Cutting a C₁₆H₁₄ anion with two hexagons into fragments: lower bounds in the Hubbard model

The neutral parent is C₁₆H₁₄, with the SMILES C=CC(=Cc1ccccc1)c1ccccc1. Its 16 carbons, numbered in that order, have one π orbital each, and the 17 bonds are 1–2–…–10, 11–12–13–14–15–16, 3–11, 5–10 and 11–16. The Hamiltonian is H = −t Σ hᵢⱼ + U Σ nᵢ↑nᵢ↓, where hᵢⱼ = Σσ (c†ᵢσ cⱼσ + h.c.) hops along a bond. Here t = 1 and U = 3, so energies are in units of t.

We bound E₀, the lowest energy of this finite lattice model with 17 π electrons, using interacting pieces of at most six atoms.

Bounds are rounded outwards (lower ones down, upper ones up, after a tiny safety margin that can shift even round values). Gaps and percentages come from the printed numbers.

From above, the best determinant found gives −7.863 and a matrix-product state of bond dimension 200 gives E₀ ≤ −9.769, with a hopping energy of −18.6. For a lower bound, put xᵢ = nᵢ − 1 and qᵢ = xᵢ²/2. Since Σxᵢ = 1, the on-site terms equal 3Σqᵢ + 1.5, and any multiple μ(Σxᵢ − 1) can be subtracted. If H is cut into pieces, E₀ is at least the sum of their lowest eigenvalues, each taken over all electron numbers N and spins S (Anderson's bound).

Start with the bonds. Each term is shared equally among those of the 17 pieces that contain it. Here μ = 2.4, which leaves a constant of 3.9. Like pieces share a row.

piece | how many | N, S | energy ≥
−h₁₂ + 3q₁ + 1.5q₂ − 2.4x₁ − 1.2x₂ | 1 | 3, 1/2 | −1.701
−h₂₃ + 1.5q₂ + q₃ − 1.2x₂ − 0.8x₃ | 7 | 2, 0 | −1.492
−h₃,₁₁ + q₃ + q₁₁ − 0.8(x₃ + x₁₁) | 1 | 2, 0 | −1.562
−h₆₇ + 1.5(q₆ + q₇) − 1.2(x₆ + x₇) | 8 | 3, 1/2 | −1.451

So E₀ ≥ 3.9 − 1.701 − 7×1.492 − 1.562 − 8×1.451 = −21.415. The pieces' ground states disagree: ⟨q₆⟩ is 0.181 in {5, 6} but 0.250 in {6, 7} (the symmetry-averaged trial state has 0.149). Moving a little of a term to the piece where it contributes the higher energy raises the sum.

The next table tunes the shares, then adds a free-electron piece that spans the whole graph (its minimum is −Σ|one-electron levels|), and then lets overlapping pieces trade terms Sᵢ·Sⱼ, xᵢxⱼ and longer hops that cancel in the sum. Each entry has its own tuned μ. A piece that lies inside a larger one is dropped. A linking piece is a bond that those rings miss, with its neighbours if that makes at most six.

pieces | how many | atoms in each | equal | tuned | free piece | trades | gap/hopping energy | seconds
bonds | 17 | 2 | −20.90 | −20.70 | −15.29 | −15.29 | 30% | 1.1
stars (an atom and its neighbours) | 15 | 3–4 | −12.94 | −11.93 | −11.93 | −11.74 | 11% | 1.9
connected triples | 21 | 3 | −13.96 | −13.13 | −12.62 | −12.27 | 13% | 2.7
hexagons with linking pieces | 6 | 5–6 | −11.68 | −10.57 | −10.57 | −10.38 | 3.3% | 12
connected sets of four | 29 | 4 | −13.81 | −11.51 | −11.51 | −11.07 | 7.0% | 8.3
bonds with all their neighbours | 16 | 4–6 | −12.92 | −11.30 | −11.30 | −10.80 | 5.5% | 10

For the hexagons with linking pieces, the three steps remove 58%, 0% and 10% of the equal shares' gap.

Here is a whole certificate on the hexagons with linking pieces, with the shares from the column “tuned” rounded. Here μ = 0.9, which leaves a constant of 2.4. One piece is left with no terms. A piece's slack is its mean in the trial state less its bound.

piece | copies | N, S | energy ≥ | slack
−h₁₂ − 0.85h₂₃ − 0.5h₃₄ − 0.4h₃,₁₁ + 3q₁ + 2.9q₂ + 1.8q₃ + 0.55q₄ + 0.3q₁₁ − 0.9(x₁ + x₂) − 0.5x₃ − 0.15x₄ − 0.05x₁₁ | 1 | 6, 0 | −2.193 | 0.188
−0.15h₂₃ − 0.2h₃₄ − 0.6h₃,₁₁ − 0.4(h₁₁,₁₂ + h₁₁,₁₆) + 0.1q₂ + 0.95q₃ + 0.25q₄ + 1.75q₁₁ + 0.2(q₁₂ + q₁₆) − 0.25x₃ − 0.1x₄ − 0.2x₁₁ − 0.05(x₁₂ + x₁₆) | 1 | 6, 0 | −1.353 | 0.197
−0.3h₃₄ − h₄₅ − 0.5(h₅₆ + h₅,₁₀) + 0.25q₃ + 2.2q₄ + 2.25q₅ + 0.3(q₆ + q₁₀) − 0.15x₃ − 0.65x₄ − 0.5x₅ − 0.05(x₆ + x₁₀) | 1 | 5, 1/2 | −1.827 | 0.262
−0.5(h₅₆ + h₅,₁₀) − (h₆₇ + h₇₈ + h₈₉ + h₉,₁₀) + 0.75q₅ + 2.7(q₆ + q₁₀) + 3(q₇ + q₈ + q₉) − 0.4x₅ − 0.85(x₆ + x₁₀) − 0.9(x₇ + x₈ + x₉) | 1 | 6, 0 | −3.738 | 0.099
−0.6(h₁₁,₁₂ + h₁₁,₁₆) − (h₁₂,₁₃ + h₁₃,₁₄ + h₁₄,₁₅ + h₁₅,₁₆) + 0.95q₁₁ + 2.8(q₁₂ + q₁₆) + 3(q₁₃ + q₁₄ + q₁₅) − 0.65x₁₁ − 0.85(x₁₂ + x₁₆) − 0.9(x₁₃ + x₁₄ + x₁₅) | 1 | 7, 1/2 | −3.907 | 0.102

So E₀ ≥ 2.4 − 2.193 − 1.353 − 1.827 − 3.738 − 3.907 = −10.618. The slacks add up to 0.848, which is this certificate's gap up to rounding, and 31% of that lies in the piece on {3, 4, 5, 6, 10}. The best entry in the table of all the cuts gives −10.38 ≤ E₀ ≤ −9.769.